Raising a lower bound a few operators at a time: one C–H σ bond and one Ge–C π bond of germene with its C–H4 bond stretched to 1.40 Å

Germene (CH₄Ge, SMILES C=[GeH2]), with its C–H4 bond stretched from 1.08 to 1.40 Å. Bond lengths in Å: C–Ge 1.80; C–H3 1.08. We keep 4 electrons in 4 atom-centred combinations of RHF/def2-SVP orbitals, and freeze the other 38. They are 1 = sp(C→H3), 2 = s(H3), 3 = p(C), 4 = p(Ge).

Let a_p and b_p remove an up and a down electron from orbital p, and E_pq = a_p†a_q + b_p†b_q. Then H = Σ h_pq E_pq + ½ Σ (pq|rs) (E_pq E_rs − δ_qr E_ps) is defined by these rounded integrals, with h_pq = h_qp and (pq|rs) = (qp|rs) = (rs|pq). Any others are set to zero. That can drop small repulsion integrals. With that and the rounding, this H is only a model of the active space. Energies are in millihartree.
h11 = −1808, h22 = −1450, h33 = −1580, h44 = −946, h12 = −434, h13 = −17, h14 = −10, h23 = 13, h24 = −12, h34 = −76
(11|11) = 810, (11|22) = 505, (11|33) = 587, (11|44) = 240, (22|22) = 803, (22|33) = 370, (22|44) = 192, (33|33) = 581, (33|44) = 251, (44|44) = 370
(12|12) = 16, (13|13) = 63, (14|14) = 2, (23|23) = 6, (34|34) = 6
(11|12) = 5, (11|13) = 2, (11|14) = 6, (11|24) = 3, (11|34) = −18, (22|12) = 25, (22|14) = 5, (22|23) = −13, (22|34) = −3, (33|12) = −11, (33|13) = 11, (33|23) = 5, (33|24) = 3, (33|34) = −9, (44|12) = −2, (44|13) = −8
(12|23) = −2, (13|14) = −6, (13|23) = 3

E₀ is the lowest energy of this finite-basis H for N↑ = 2 up and N↓ = 2 down electrons. Write u_p = a_p†a_p and d_p = b_p†b_p for the occupations. ⟨H⟩ is linear in the moments, the expectation values of normal-ordered products, which make up the reduced density matrices (RDMs). As H is real, we can take the state to be real, so that a product and its adjoint have the same moment. We also average every state over exchanging up and down, so that ⟨d1⟩ = ⟨u1⟩ and so on. Minimizing ⟨H⟩ over all values of the moments that meet a chosen set of necessary conditions is a semidefinite program, and gives a lower bound (the variational 2-RDM method, or bootstrap).

The N-representability conditions that we impose are:
- Sum rules: ⟨(N↑ − 2)X⟩ = ⟨(N↓ − 2)X⟩ = 0, where X is 1, a_p†a_q or b_p†b_q.
- Products of occupations have the moments of some probability distribution over determinants. Any other moment has the box bounds ±0.5.
- The square O†O has ⟨O†O⟩ ≥ 0 for every real combination O of the operators in a chosen basis, so that their moment matrix ⟨A†B⟩ is positive semidefinite. It has a block for each way of changing N↑ and N↓, up to exchanging them: a†a (with b†b and 1), a†b, aa, ba, a†a†, a†b†, a and a†. Complete blocks give the P (pair), Q (hole pair) and G (particle–hole) conditions.

This H is small enough to diagonalize, so we do that first. To make a trial state, we take the main kets of the exact lowest state, and optimize and round their amplitudes. This trial state, which we don't normalize, gives an upper bound. In its kets, pq creates the singlet pair a_p†b_q† + a_q†b_p†, and pp creates a_p†b_p†.
ψ = 50|12 34⟩ + 48|11 34⟩ + 35|22 34⟩ + 34|12 33⟩ + 31|11 33⟩ + 27|11 44⟩ + 27|22 33⟩ + 24|12 44⟩ + 15|22 44⟩ + 3|13 24⟩ − 2|33 44⟩ − |11 24⟩
Its energy is U ≈ −4512.693, and its correlation energy, counted from the determinant of its most occupied natural orbitals, is 45. The orbitals hold 1.13, 0.87, 1.08 and 0.92 electrons. By the gap we mean U minus the lower bound, and by a gain or loss a rise or fall of the lower bound. We also solve with complete blocks beforehand, and use that bound and E₀ to judge our progress and decide when to stop.

We start with these operators in the basis:
Complete blocks: a†b, aa, a†a†
The bound is then −4564.6.

At each step we look for single operators or small groups that would rule out the current minimizer, and shortlist them, mainly by cheap estimates that use ψ. We try each candidate by solving again, and keep the one that raises the bound most per operator. Those that we show or work through are picked afterwards: the winner, and a sample that favours large gains and violations. Choices are made before rounding, and ties or very near ties are broken arbitrarily. Gains, losses and computed bounds follow from the rounded gaps, so a very small gain or loss shows as zero. Moments, matrix entries, weights and other diagnostics are each rounded from unrounded values, so they can disagree in the last digits, or show as zero when small. Numbers are computed in floating point unless they are called proved. Proved bounds are rounded outwards, and the windows between them come from the printed numbers, as do percentages. By the minimizer we mean the optimal moments, taken near their analytic centre if they aren't unique.

The dual solution is a certificate: it writes ⟨H⟩ as the bound plus nonnegative terms, such as weighted squares. A term's slack is its value in ψ, so the slacks add up to the gap and show where the bound, or ψ, falls short. In a tight certificate, an operator's square can therefore have a large weight only if the operator nearly annihilates ψ. A certificate's split into squares isn't unique, so squares that we quote in different places can come from different splits. If a square averages to −v at the minimizer, forcing it up to zero should raise the bound by about kv²/2, where k is its stiffness. A new operator often gains more than that, since it allows other squares too. One extra solve gives the stiffness of every square: 1/k = gᵀ(∇²Φ)⁻¹g, where g is the gradient of that average with respect to the independent moments, and Φ = −μ Σ log det is the interior-point solver's barrier, summed over the blocks and scalar inequalities, at the central path's point with μ = gap/200.

Step 1. The gap is 51.9. We try 23 candidates, and show 10.
Slack in each block or other part of the certificate, leaving out any that rounds to zero: determinants 14, a†b 32, aa 3, a†a† 3.
Terms with most slack, taking at most one from each block: the square of a1†b2 − 0.92 a2†b1 + 0.68 a2†b2 − 0.41 a1†b1 + … with weight 217 has 19; 121⟨u2u3d2d4⟩ has 7.
(a) The minimizer has ⟨u1d1⟩ = 0.152 (0.28 in ψ), ⟨u1d2⟩ = 0.36 and ⟨d1a1†a2⟩ = 0.272. For O = b1a1 − 0.7 b1a2,
⟨O†O⟩ = ⟨u1d1⟩ + 0.49⟨u1d2⟩ − 1.4⟨d1a1†a2⟩ = 0.152 + 0.176 − 0.381 = −0.053, against 0.025 in ψ.
Adding b1a1 and b1a2 would give the enlarged matrix the lowest eigenvalue −0.034, whose eigenvector's square has stiffness 20000, which suggests a gain of 12. They gain 13.9.
(b) The minimizer has ⟨u2d2⟩ = 0.051 (0.15 in ψ) and ⟨d2a1†a2⟩ = 0.184. For O = b2a2 − 0.5 b2a1,
⟨O†O⟩ = ⟨u2d2⟩ + 0.25⟨u1d2⟩ − ⟨d2a1†a2⟩ = 0.051 + 0.090 − 0.184 = −0.043, against 0.015 in ψ.
Adding b2a1 and b2a2 would give eigenvalue −0.034 and stiffness 21000, so we expect 12. They gain 15.6.
(c) The minimizer has ⟨u2⟩ = 0.449 (0.436 in ψ), ⟨u1⟩ = 0.55 and ⟨a1†a2⟩ = 0.456. For O = a2†b2† + 0.7 a2†b1†,
⟨O†O⟩ = [1 − 2⟨u2⟩ + ⟨u2d2⟩] + 0.49[1 − ⟨u1⟩ − ⟨u2⟩ + ⟨u1d2⟩] + 1.4[⟨d2a1†a2⟩ − ⟨a1†a2⟩] = 0.153 + 0.177 − 0.381 = −0.051, against 0.025 in ψ.
Adding a2†b1† and a2†b2† would give eigenvalue −0.034 and stiffness 21000, so we expect 12. They gain 14.2.
Gains from other candidates: b1a1 and b2a2 → 12.5; b2a1 and b1a2 → 3.8; b1a2 and b2a2 → 15.6; b4a3 and b4a4 → 10.8; a1†b2† and a2†b2† → 14.2; a3†b3† and a4†b4† → 9.2; a4†b3† and a4†b4† → 11.2.
We keep b2a1 and b2a2. The operator b2a1 − 1.1 b2a2 takes an electron from the antibonding combination of sp(C→H3) and s(H3), φ1 − 1.1φ2 (where φ_p is orbital p), which holds only 0.008 up electrons. So its square averages to only 0.012 in ψ, against 0.28 for b2a1 alone. The new certificate has b2a1 in the square of b2a2 − 0.62 b2a1, with weight 644.

Step 2. The gap is 36.3. We try 22 candidates, and show 5.
Terms with most slack: the square of a2†b3 + 0.79 a1†b3 − 0.44 a3†b2 + 0.2 a3†b1 + … with weight 224 has 6; 104⟨u2u3d2d4⟩ has 6.
The off-diagonal moments that lower the minimizer's energy most, relative to ψ, are ⟨a1†b1†b3a3⟩ = −0.04 (0.00 in ψ; coefficient 126 in ⟨H⟩, counting every term with this moment), ⟨a3†a4⟩ = 0.447 (0.437 in ψ; coefficient −304 in ⟨H⟩) and ⟨a1†b3†b1a3⟩ = −0.035 (−0.012 in ψ; coefficient 126 in ⟨H⟩).
Gains from some candidates: b1a1, b3a3 and b4a3 → 4.5; b1a2 → 0.4; b3a3 → 1.4; b4a3 and b4a4 → 1.8; a1†b1†, a3†b3† and a3†b4† → 2.3.
A larger group can help where its members can't. So when progress is slow, we may also add many of a block's operators at once, and repeatedly drop those that the certificate needs least. Of the groups along the way that are small enough for one step (never over 14) and keep over 15% of the gain that the pruning starts with, we take the one that gains most per operator. Blocks that are hardly violated or lack fewer than four operators are left out. A dash means that the operators added gain too little to be worth pruning, or that pruning left no such group.
block | lowest eigenvalue if complete | missing operators | gain from all | group left by pruning | its gain | per operator
a†a | −0.14 | 33 | 30.8 | 1, u2, u4, b1†b2, b2†b1, d2 | 13.3 | 2.2
ba | −0.038 | 14 | 5.9 | b1a1, b3a3, b4a4 | 4.3 | 1.4
a†b† | −0.034 | 16 | 6.1 | a1†b1†, a2†b1†, a2†b2†, a3†b3†, a4†b4† | 4.7 | 0.94
We keep the constant, u2, u4, b1†b2, b2†b1 and d2.

Step 3. The gap is 23.04. We try 35 candidates, and show 9.
Terms with most slack: the square of d2 + 0.57 b1†b2 − 0.4 b2†b1 − 0.71 + … with weight 961 has 6; the square of a2†b3 + 0.97 a1†b3 + 0.26 a4†b3 − 0.26 a3†b1 + … with weight 139 has 3.6.
Off the diagonal, the energy is lowered most by ⟨a1†b1†b3a3⟩ = −0.07 (0.00 in ψ; coefficient 126 in ⟨H⟩) and ⟨a1†b3†b1a3⟩ = −0.044 (−0.012 in ψ; coefficient 126 in ⟨H⟩).
The minimizer has ⟨a2†b2†b3a3⟩ = −0.056 (0.00 in ψ; coefficient 12 in ⟨H⟩), ⟨u2d2⟩ = 0.138 (0.151 in ψ), ⟨u1d2⟩ = 0.300, ⟨u3d3⟩ = 0.17, ⟨d2a1†a2⟩ = 0.201 and ⟨a1†b2†b3a3⟩ = 0.003. For O = b2a2 − 0.7 b2a1 + 0.3 b3a3,
⟨O†O⟩ = ⟨u2d2⟩ + 0.49⟨u1d2⟩ + 0.09⟨u3d3⟩ − 1.4⟨d2a1†a2⟩ + 0.6⟨a2†b2†b3a3⟩ − 0.42⟨a1†b2†b3a3⟩ = 0.1380 + 0.1470 + 0.0153 − 0.2814 − 0.0336 − 0.0013 = −0.0160, against 0.017 in ψ.
Adding b3a3 would give eigenvalue −0.010 and stiffness 26000, so we expect 1.3. It gains 1.18.
Other candidates:
add | lowest eigenvector of the enlarged matrix | eigenvalue −v | eigenvector's square in ψ | k | kv²/2 | gain
a3†a4, d1, d3 | 0.4 u4 − 0.4 d1 − 0.4 d3 − 0.3 b2†b1 + … | −0.050 | 0.017 | 9100 | 11 | 12.53
a3†a4, d3 | 0.6 d2 + 0.4 u4 − 0.4 d3 − 0.4 + … | −0.034 | 0.014 | 16000 | 9.2 | 11.41
d1, d3 | 0.5 b1†b2 − 0.5 d1 + 0.4 d2 − 0.4 d3 + … | −0.034 | 0.026 | 15000 | 8.7 | 11.66
d1, d4 | 0.5 d1 − 0.4 b1†b2 + 0.4 b2†b1 − 0.3 d4 + … | −0.031 | 0.021 | 19000 | 9.1 | 11.66
d3 | 0.7 d2 + 0.3 b1†b2 − 0.3 d3 − 0.4 + … | −0.021 | 0.019 | 28000 | 6.2 | 10.83
b3†b4 | 0.7 d2 + 0.4 b1†b2 − 0.1 b3†b4 − 0.5 + … | −0.0040 | 0.0054 | 120000 | 1.0 | 2.08
d4 | 0.6 d2 − 0.3 b2†b1 + 0.2 d4 − 0.5 + … | −0.017 | 0.012 | 67000 | 10 | 11.48
b4a4 | 0.8 b2a2 − 0.5 b2a1 + 0.4 b4a4 | −0.021 | 0.019 | 2400 | 0.53 | 0.13
We keep d4, which counts the down electrons in p(Ge).

Step 4. The gap is 11.56. We try 37 candidates, and show 7.
Off the diagonal, the energy is lowered most by ⟨a1†b1†b3a3⟩ = −0.06 (0.00 in ψ; coefficient 126 in ⟨H⟩), ⟨a1†b3†b1a3⟩ = −0.040 (−0.012 in ψ; coefficient 126 in ⟨H⟩), ⟨u1a3†a4⟩ = 0.269 (0.247 in ψ; coefficient −48 in ⟨H⟩) and ⟨a2†b2†b3a3⟩ = −0.05 (0.00 in ψ; coefficient 12 in ⟨H⟩).
The minimizer has ⟨a2†b2†b4a4⟩ = −0.052 (0.00 in ψ; coefficient 0 in ⟨H⟩), ⟨u1d2⟩ = 0.298, ⟨u2d2⟩ = 0.140, ⟨u4d4⟩ = 0.09, ⟨d2a1†a2⟩ = 0.203 and ⟨a1†b2†b4a4⟩ = −0.002. For O = b2a2 − 0.6 b2a1 + 0.5 b4a4,
⟨O†O⟩ = ⟨u2d2⟩ + 0.36⟨u1d2⟩ + 0.25⟨u4d4⟩ − 1.2⟨d2a1†a2⟩ + ⟨a2†b2†b4a4⟩ − 0.6⟨a1†b2†b4a4⟩ = 0.140 + 0.107 + 0.023 − 0.244 − 0.052 + 0.001 = −0.025, against 0.028 in ψ.
Adding b4a4 would give eigenvalue −0.016 and stiffness 3100, so we expect 0.40. It gains 0.19.
Other candidates:
add | eigenvector | −v | in ψ | k | kv²/2 | gain
a2†a1 | 0.5 u2 + 0.4 b1†b2 − 0.3 a2†a1 − 0.5 + … | −0.00084 | 0.00084 | 640000 | 0.23 | 0.42
b3†b4 | 0.6 d2 − 0.3 b2†b1 + 0.3 b3†b4 − 0.6 + … | −0.0072 | 0.0031 | 15000 | 0.39 | 0.59
b3a3 | 0.8 b2a2 − 0.5 b2a1 + 0.2 b3a3 | −0.0087 | 0.010 | 41000 | 1.6 | 1.34
b3a3, b4a3, b4a4 | 0.6 b2a2 + 0.5 b4a4 − 0.4 b4a3 − 0.3 b2a1 + … | −0.032 | 0.0065 | 3500 | 1.8 | 3.04
b4a3, b4a4 | 0.7 b4a4 + 0.6 b2a2 − 0.3 b2a1 − 0.3 b4a3 | −0.028 | 0.0050 | 2200 | 0.86 | 0.53
a1†b1†, a1†b2†, a3†b3† | 0.8 a1†b1† + 0.5 a1†b2† + 0.4 a3†b3† | −0.018 | 0.014 | 15000 | 2.4 | 3.18
We keep b3a3, which takes a pair from p(C).

Step 5. The gap is 10.22. We try 41 candidates, and show 10.
Terms with most slack: the square of a2†b3 + 0.94 a1†b3 − 0.44 a2†b4 − 0.41 a3†b1 + … with weight 110 has 2.5; the square of d2 + 0.58 b1†b2 − 0.41 b2†b1 − 0.72 + … with weight 997 has 1.8; the square of b2a2 − 0.69 b2a1 + 0.12 b3a3 with weight 236 has 0.8.
(a) The minimizer has ⟨a1†b1†b3a3⟩ = −0.04 (0.00 in ψ; coefficient 126 in ⟨H⟩) and ⟨u1d1⟩ = 0.266 (0.279 in ψ). For A = a1†b1†, B = a2†b1† and C = a3†b3†,
⟨A†A⟩ = 1 − 2⟨u1⟩ + ⟨u1d1⟩ = 0.143
⟨A†B⟩ = −⟨a1†a2⟩ + ⟨d1a1†a2⟩ = −0.204, ⟨B†B⟩ = 1 − ⟨u1⟩ − ⟨u2⟩ + ⟨u1d2⟩ = 0.295
⟨A†C⟩ = ⟨a1†b1†b3a3⟩ = −0.042, ⟨B†C⟩ = ⟨a1†b2†b3a3⟩ = −0.013, ⟨C†C⟩ = 1 − 2⟨u3⟩ + ⟨u3d3⟩ = 0.09
So O = A + 0.7B + 0.5C has ⟨O†O⟩ = −0.027, against 0.020 in ψ.
Adding a1†b1†, a2†b1† and a3†b3† would give eigenvalue −0.015 and stiffness 17000, so we expect 1.9. They gain 2.22.
(b) The minimizer has ⟨a2†b2†b3a3⟩ = −0.029 (−0.001 in ψ; coefficient 12 in ⟨H⟩), ⟨a2†b2†b4a3⟩ = 0.016 (0.003 in ψ; coefficient 0 in ⟨H⟩), ⟨u1d2⟩ = 0.29, ⟨u2d2⟩ = 0.143, ⟨u3d3⟩ = 0.175, ⟨u3d4⟩ = 0.367, ⟨d2a1†a2⟩ = 0.204, ⟨d3a3†a4⟩ = 0.253, ⟨a1†b2†b3a3⟩ = −0.013 and ⟨a1†b2†b4a3⟩ = 0.020. For O = b3a3 + 0.9 b2a2 − 0.7 b4a3 − 0.5 b2a1,
⟨O†O⟩ = ⟨u3d3⟩ + 0.81⟨u2d2⟩ + 0.49⟨u3d4⟩ + 0.25⟨u1d2⟩ + 1.8⟨a2†b2†b3a3⟩ − 1.4⟨d3a3†a4⟩ − ⟨a1†b2†b3a3⟩ − 1.26⟨a2†b2†b4a3⟩ − 0.9⟨d2a1†a2⟩ + 0.7⟨a1†b2†b4a3⟩ = 0.543 (diagonal) − 0.583 (cross terms) = −0.040, against 0.0068 in ψ.
Adding b4a3 would give eigenvalue −0.016 and stiffness 13000, so we expect 1.7. It gains 1.20.
Gains from other candidates: a1†a2 → 0.54; a1†a2 and a3†a4 → 1.71; b4†b3 → 0.16; b1a1 → 0.15; b1a1, b1a2 and b4a4 → 0.66; b3a4 → 1.06; b4a4 → 0.12; a1†b1†, a1†b2† and a3†b3† → 2.22.
We keep b4a3, which takes a pair from p(C) and p(Ge). To see why b3a3 and b4a3 go together, note that b3a3|12 33⟩ = b4a3|12 34⟩. These kets have amplitudes 34 and 50 in ψ, so they cancel in b3a3 − 0.68 b4a3. Its square averages to 0.0010 in ψ, against 0.18 for b3a3 alone. The new certificate has b4a3 in the square of b3a3 − 0.67 b4a3 + 0.48 b2a2 − 0.2 b2a1, with weight 127.

Step 6. The gap is 9.02. We try 43 candidates, and show 6.
Slack by part: determinants 0.1, a†a 1.6, a†b 5.6, aa 0.4, ba 0.9, a†a† 0.4.
The minimizer has ⟨a1†b1†b3a3⟩ = −0.04 (0.00 in ψ; coefficient 126 in ⟨H⟩) and ⟨u1d1⟩ = 0.267 (0.279 in ψ). For A = a1†b1†, B = a2†b1† and C = a3†b3†,
⟨A†A⟩ = 1 − 2⟨u1⟩ + ⟨u1d1⟩ = 0.146
⟨A†B⟩ = −⟨a1†a2⟩ + ⟨d1a1†a2⟩ = −0.205, ⟨B†B⟩ = 1 − ⟨u1⟩ − ⟨u2⟩ + ⟨u1d2⟩ = 0.294
⟨A†C⟩ = ⟨a1†b1†b3a3⟩ = −0.038, ⟨B†C⟩ = ⟨a1†b2†b3a3⟩ = −0.018, ⟨C†C⟩ = 1 − 2⟨u3⟩ + ⟨u3d3⟩ = 0.09
So O = A + 0.7B + 0.5C has ⟨O†O⟩ = −0.025, against 0.020 in ψ.
Adding a1†b1†, a2†b1† and a3†b3† would give eigenvalue −0.014 and stiffness 14000, so we expect 1.4. They gain 1.74.
Other candidates:
add | eigenvector | −v | in ψ | k | kv²/2 | gain
d1 | 0.6 b1†b2 − 0.5 d1 + 0.4 d2 − 0.4 b2†b1 + … | −0.0010 | 0.0011 | 270000 | 0.14 | 0.48
d1, b3†b4 | 0.5 d1 + 0.4 b2†b1 − 0.3 d4 − 0.3 b1†b2 + … | −0.013 | 0.0043 | 6000 | 0.51 | 1.13
b3†b4 | 0.6 d2 − 0.3 b2†b1 + 0.3 b3†b4 − 0.6 + … | −0.0069 | 0.0029 | 16000 | 0.38 | 0.66
b1a1 | 0.6 b1a1 + 0.6 b3a3 − 0.4 b4a3 − 0.3 b2a2 + … | −0.0061 | 0.0027 | 35000 | 0.65 | 0.78
b4a4 | 0.7 b4a4 + 0.6 b2a2 − 0.4 b2a1 − 0.2 b4a3 + … | −0.024 | 0.0027 | 4100 | 1.2 | 0.50
We keep b1a1, which takes a pair from sp(C→H3). Note that b2a2|22 34⟩ = b1a1|11 34⟩. These kets have amplitudes 35 and 48 in ψ, so they cancel in b2a2 − 0.73 b1a1. Its square averages to 0.0019 in ψ, against 0.15 for b2a2 alone. The new certificate has b1a1 in the square of b2a2 − 0.69 b3a3 − 0.65 b1a1 + 0.5 b4a3 + …, with weight 146.

Step 7. The gap is 8.24. We try 42 candidates, and show 7.
Off the diagonal, the energy is lowered most by ⟨a1†b1†b3a3⟩ = −0.030 (−0.002 in ψ; coefficient 126 in ⟨H⟩), ⟨a1†b3†b1a3⟩ = −0.035 (−0.012 in ψ; coefficient 126 in ⟨H⟩) and ⟨u1a3†a4⟩ = 0.266 (0.247 in ψ; coefficient −48 in ⟨H⟩).
add | eigenvector | −v | in ψ | k | kv²/2 | gain
a1†a2 | 0.6 d2 + 0.4 u2 + 0.3 a1†a2 − 0.5 + … | −0.00059 | 0.00070 | 1200000 | 0.21 | 0.34
a3†a4 | 0.6 d2 − 0.3 b2†b1 + 0.2 a3†a4 − 0.6 + … | −0.0037 | 0.0026 | 53000 | 0.36 | 0.71
a3†a4, d1 | 0.5 d1 + 0.4 b2†b1 − 0.4 u4 − 0.3 b1†b2 + … | −0.0077 | 0.0040 | 17000 | 0.50 | 1.13
b3†b4 | 0.6 d2 − 0.3 b2†b1 + 0.3 b3†b4 − 0.6 + … | −0.0071 | 0.0030 | 15000 | 0.38 | 0.64
b1a2 | 0.7 b1a2 − 0.6 b2a1 + 0.3 b3a3 − 0.2 b4a3 + … | −0.00053 | 0.00075 | 66000 | 0.01 | 0.02
b4a4 | 0.7 b4a4 − 0.5 b2a1 + 0.4 b2a2 + 0.3 b1a1 + … | −0.017 | 0.0024 | 2500 | 0.36 | 0.24
a1†b1†, a2†b1†, a3†b3† | 0.8 a1†b1† + 0.5 a2†b1† + 0.3 a3†b3† | −0.0092 | 0.0084 | 21000 | 0.89 | 1.23
We keep a3†a4, which moves an electron from p(Ge) to p(C).

Step 8. The gap is 7.53. We try 41 candidates, and show 7.
Terms with most slack: the square of a1†b3 + 0.78 a2†b3 − 0.76 a3†b2 + 0.39 a3†b1 + … with weight 97 has 2.0; the square of d2 + 0.56 b1†b2 − 0.42 b2†b1 − 0.71 + … with weight 1006 has 1.0.
add | eigenvector | −v | in ψ | k | kv²/2 | gain
a1†a2 | 0.5 a1†a2 + 0.4 u2 − 0.4 b1†b2 − 0.5 + … | −0.0050 | 0.0031 | 21000 | 0.26 | 0.73
a1†a2, b3†b4 | 0.5 b3†b4 − 0.4 a3†a4 − 0.4 a1†a2 + 0.4 b1†b2 + … | −0.020 | 0.0007 | 2300 | 0.46 | 0.84
a4†a3 | 0.6 d2 − 0.5 u4 − 0.3 b2†b1 + 0.3 a4†a3 + … | −0.0038 | 0.00074 | 38000 | 0.27 | 0.33
b3†b4 | 0.5 d2 + 0.4 b3†b4 − 0.4 a3†a4 − 0.3 + … | −0.011 | 0.0007 | 4700 | 0.28 | 0.34
b4a4 | 0.7 b4a4 − 0.5 b2a1 + 0.5 b2a2 − 0.2 b4a3 + … | −0.019 | 0.0015 | 3100 | 0.56 | 0.39
a1†b1†, a1†b2†, a3†b3† | 0.8 a1†b1† + 0.5 a1†b2† + 0.3 a3†b3† | −0.0091 | 0.0083 | 22000 | 0.91 | 1.22
a1†b1†, a2†b1†, a3†b3† | 0.8 a1†b1† + 0.5 a2†b1† + 0.3 a3†b3† | −0.0091 | 0.0083 | 22000 | 0.91 | 1.22
We keep a1†a2, which moves an electron from s(H3) to sp(C→H3).

Step 9. The gap is 6.80. We try 42 candidates, and show 6.
add | eigenvector | −v | in ψ | k | kv²/2 | gain
a2†a1, b4†b3 | 0.4 d4 − 0.4 u2 + 0.4 u4 + 0.4 a2†a1 + … | −0.0072 | 0.00063 | 8300 | 0.22 | 0.53
a4†a3 | 0.6 u4 − 0.5 d2 + 0.3 b2†b1 − 0.3 a4†a3 + … | −0.0043 | 0.00069 | 23000 | 0.21 | 0.33
d1 | 0.7 b1†b2 − 0.5 d1 + 0.4 d2 − 0.3 b2†b1 + … | −0.0012 | 0.00067 | 150000 | 0.11 | 0.39
b4a4 | 0.7 b4a4 − 0.5 b2a1 + 0.5 b2a2 + 0.2 b1a1 + … | −0.017 | 0.0016 | 2000 | 0.29 | 0.28
a1†b1†, a1†b2†, a3†b3†, a3†b4† | 0.6 a3†b3† + 0.6 a1†b1† + 0.4 a1†b2† + 0.3 a3†b4† | −0.022 | 0.0014 | 16000 | 3.9 | 2.00
a1†b2†, a2†b2†, a3†b3†, a3†b4† | 0.7 a3†b3† + 0.5 a2†b2† + 0.5 a1†b2† + 0.3 a3†b4† | −0.016 | 0.0017 | 18000 | 2.3 | 1.44
We keep a1†b1†, a1†b2†, a3†b3† and a3†b4†. Note that a3†b3†|12 44⟩ = −a3†b4†|12 34⟩. These kets have amplitudes 24 and 50 in ψ, so they cancel in a3†b3† + 0.48 a3†b4†. Its square averages to 0.0010 in ψ, against 0.093 for a3†b3† alone. The new certificate has a3†b4† in the square of a3†b3† + 0.57 a1†b1† + 0.46 a3†b4† + 0.38 a1†b2†, with weight 91, and its cross terms with a3†b4† supply −84 of the coefficient −304 of ⟨a3†a4⟩ in ⟨H⟩.

Step 10. The gap is 4.80. We try 50 candidates, and show 8.
Off the diagonal, the energy is lowered most by ⟨a1†b3†b1a3⟩ = −0.030 (−0.012 in ψ; coefficient 126 in ⟨H⟩), ⟨a1†b1†b3a3⟩ = −0.012 (−0.002 in ψ; coefficient 126 in ⟨H⟩) and ⟨a2†a3⟩ = −0.019 (−0.002 in ψ; coefficient 52 in ⟨H⟩).
add | eigenvector | −v | in ψ | k | kv²/2 | gain
d1 | 0.7 b1†b2 − 0.5 d1 + 0.4 d2 − 0.3 b2†b1 + … | −0.00080 | 0.00061 | 340000 | 0.11 | 0.31
b4†b3 | 0.5 d2 − 0.4 d4 + 0.4 b1†b2 + 0.2 b4†b3 + … | −0.0036 | 0.00058 | 13000 | 0.08 | 0.32
b1a2 | 0.7 b2a1 − 0.7 b1a2 − 0.03 b3a3 + … | −0.00089 | 0.00044 | 180000 | 0.07 | 0.11
b3a2 | 0.7 b2a1 − 0.6 b1a1 − 0.2 b3a3 + 0.05 b3a2 + … | −0.00052 | 0.0011 | 390000 | 0.05 | 0.06
b4a4 | 0.7 b4a4 − 0.5 b2a1 + 0.4 b2a2 + 0.3 b1a1 + … | −0.0059 | 0.0014 | 570 | 0.01 | 0.05
a3†b1† | 0.8 a3†b3† + 0.4 a3†b4† + 0.3 a1†b1† + 0.07 a3†b1† + … | −0.00089 | 0.0015 | 320000 | 0.13 | 0.15
a4†b3† | 0.7 a3†b4† − 0.7 a4†b3† + … | −0.00093 | 0.00044 | 50000 | 0.02 | 0.03
a4†b4† | 0.7 a4†b4† + 0.5 a1†b1† + 0.4 a1†b2† + 0.3 a3†b4† + … | −0.0058 | 0.0014 | 1900 | 0.03 | 0.18
We keep b4†b3, which moves an electron from p(C) to p(Ge). The operator b4†b3 − 1.1 d4 takes an electron from the antibonding combination of p(C) and p(Ge), φ3 − 1.1φ4, which holds only 0.06 down electrons. So its square averages to only 0.13 in ψ, against 0.54 for b4†b3 alone. The new certificate has b4†b3 in the square of d4 + u4 − 0.49 b4†b3 + 0.06 d2 − 1.09 + …, with weight 130, and its cross terms with b4†b3 supply −8.0 of the coefficient −12 of ⟨u2a3†a4⟩ in ⟨H⟩.

Step 11. The gap is 4.48. We try 51 candidates, and show 6.
Slack by part: determinants 0.12, a†a 0.94, a†b 2.54, aa 0.29, ba 0.14, a†a† 0.29, a†b† 0.16.
Terms with most slack: the square of a1†b3 + 0.88 a2†b3 + 0.81 a3†b1 − 0.72 a3†b2 + … with weight 58 has 1.0; the square of d2 − 0.5 b2†b1 + 0.42 b1†b2 − 0.76 + … with weight 772 has 0.5.
Gains from some candidates: a2†a1 → 0.08; a2†a4 → 0.06; d1 → 0.14; b3a2 → 0.05; b4a4 → 0.01; a3†b1† → 0.06.
We again try pruning whole blocks.
block | lowest eigenvalue if complete | missing operators | gain from all | group left by pruning | its gain | per operator
a†a | −0.016 | 23 | 2.35 | a1†a3, a2†a1, a2†a4, a3†a1, a4†a2, b1†b3, b2†b3, b3†b1, b3†b2, b4†b2 | 1.43 | 0.14
ba | −0.011 | 11 | 0.38 | b1a2, b3a2 | 0.10 | 0.050
a†b† | −0.0073 | 12 | 0.44 | a1†b3†, a1†b4†, a2†b4†, a3†b1†, a3†b2†, a4†b2†, a4†b4† | 0.35 | 0.050
We keep a1†a3, a2†a1, a2†a4, a3†a1, a4†a2, b1†b3, b2†b3, b3†b1, b3†b2 and b4†b2.

With 29 operators added, the bound is −4515.74 and the gap is 3.05. We stop here to keep the program small.

To judge what completing one block would gain, we can add up kv²/2 over the negative eigenvectors that it would have at the last minimizer:
block | lowest eigenvalue | Σ kv²/2 | gain
a†a | −0.0072 | 0.58 | 0.92
ba | −0.018 | 0.21 | 0.26
a†b† | −0.017 | 0.30 | 0.33
Completing every block, which gives all of P, Q and G, would leave a gap of 1.788. Adding the T1 and T2 conditions as well, ⟨O†O + OO†⟩ ≥ 0 for every cubic O, would leave 0.234.

To see which of the first 10 choices still matter, we take each out of the final basis in turn:
operators | gain when added | loss if removed now
b2a1, b2a2 | 15.6 | 1.11
1, u2, u4, b1†b2, b2†b1, d2 | 13.3 | 28.5
d4 | 11.48 | 5.60
b3a3 | 1.34 | 1.25
b4a3 | 1.20 | 0.92
b1a1 | 0.78 | 0.74
a3†a4 | 0.71 | 2.19
a1†a2 | 0.73 | 0.66
a1†b1†, a1†b2†, a3†b3†, a3†b4† | 2.00 | 1.86
b4†b3 | 0.32 | 0.69

The sum-of-squares certificate for the conditions that we chose, rounded to rational numbers and verified in exact arithmetic, proves E₀ ≥ −4515.75. These are some of its main squares:
weight | operator | slack
882 | u2 + 0.55 a1†a2 − 0.41 a2†a1 − 0.78 + … | 0.34
269 | a2†b2 + 0.59 a1†b2 − 0.46 a2†b1 + 0.14 a1†b1 + … | 0.28
253 | d2 − 0.5 b2†b1 + 0.49 b1†b2 − 0.68 + … | 0.22
114 | d4 + u4 + 0.7 a3†a4 − 1.02 + … | 0.16
64 | b3a3 + 0.75 b1a1 − 0.69 b4a3 − 0.66 b2a1 + … | 0.09
56 | b3†b1 − 0.86 b1†b3 − 0.83 b3†b2 − 0.74 b2†b3 + … | 0.97
The operator u2 − 0.9 a2†a1 takes an electron from the antibonding combination of s(H3) and sp(C→H3), φ2 − 0.9φ1, which holds only 0.008 up electrons. So its square averages to only 0.014 in ψ, against 0.44 for u2 alone.

With the trial state, we have proved −4515.75 ≤ E₀ ≤ −4512.69, a window of 3.06, or 6.8% of ψ's correlation energy. Our earlier diagonalization gave E₀ ≈ −4512.92, so the lower bound is off by 2.83 and the upper by 0.23.